The transverse-field Ising model on a sawtooth ring of 6 triangles, at Γ = 4

With Pauli matrices on 12 sites, H = C − Γ Σ Xᵢ and C = Σ J ZᵢZⱼ over 18 bonds:
J = −1 on the path 1–2–…–12, 1–3, 1–11, 1–12, 3–5, 5–7, 7–9, 9–11
Bound the lowest energy E₀.

Bounds are rounded outwards (lower ones down, upper ones up), and the values g(b) are rounded down before they are summed. Errors come from the printed bounds.

C is least, −18, in 2 configurations, such as all up. So −18 − 12×4 = −66 ≤ E₀ ≤ −48, the energy with every X = 1. Give each site half of its bonds' energy, of size at most ½Σ|J|. Xᵢ anticommutes with that, so E₀ ≥ −6×√(4² + 1²) − 6×√(4² + 2²) ≥ −51.572.

No off-diagonal element is positive, so E₀ ≥ min Hψ/ψ over configurations, for any ψ > 0 (Barta). Take ψ = r^(C/2) with r = 0.875. If flipping site i raises C by 2bᵢ, then Hψ/ψ = Σ g(bᵢ) with g(b) = −b/2 − 4×0.875ᵇ, which is at least −4.345 at b = 4, −4.063 at 2, −4 at 0, −4.225 at −2, −4.824 at −4. The worst configuration at each value of C:
C | configurations | down spins of the worst | Hψ/ψ
−18 | 2 | {} | 6g(4) + 6g(2) ≥ −50.448
−14 | 12 | {2} | 4g(4) + 7g(2) + g(−2) ≥ −50.046
−10 | 150 | {1} | 3g(4) + 6g(2) + 2g(0) + g(−4) ≥ −50.237
−6 | 520 | {1,4} | 2g(4) + 5g(2) + 3g(0) + g(−2) + g(−4) ≥ −50.054
−2 | 1230 | {1,5} | g(4) + 4g(2) + 5g(0) + 2g(−4) ≥ −50.245
2 | 1452 | {1,4,7} | 3g(2) + 6g(0) + g(−2) + 2g(−4) ≥ −50.062
6 | 730 | {1,5,9} | 9g(0) + 3g(−4) ≥ −50.472
So Barta's bound is E₀ ≥ −50.472.

The eigenvector certifies −49.28805 ≤ E₀ ≤ −49.28804. It has mean X ≈ 0.97, and weight ≈ 0.0058 on the 2 minima of C. Optimized Barta and Rayleigh bounds, with sizes counted after symmetry, and errors from that upper end relative to the 1.28804 that it gains below −48:
  log ψ ∝ C (1 parameter): −50.459 (91%) and −49.276 (0.93%)
  a weight per bond (2 parameters): −50.229 (73%) and −49.276 (0.93%)
  + ZᵢZⱼ at distance 2 (5 parameters): −49.608 (25%) and −49.28753 (0.040%)
  + all ZᵢZⱼ (9 parameters): −49.402 (8.8%) and −49.28792 (<0.01%)
  + any function of each bᵢ (11 parameters): −49.315 (2.1%) and −49.28803 (<0.01%)
Minimizing ⟨H⟩ subject only to ⟨O†O⟩ ≥ 0 needs no enumeration. It gives −49.322 (2.6%; 29 moments) with O spanned by 1 and single Paulis, −49.322 (2.6%; 58 moments) with bond ZZ too and −49.28833 (0.023%; 347 moments, 0.6 s) with all bond strings.

The two simple lower bounds at other fields, each retuned:
Γ | anticommutation ≥ | r | Barta ≥ | E₀ ≤
0.25 | −18.28 | 0.43 | −18.33 | −18.14
1 | −21.91 | 0.636 | −21.41 | −20.22
3 | −40.61 | 0.8363 | −39.40 | −37.81
10 | −121.49 | 0.9496 | −120.90 | −120.47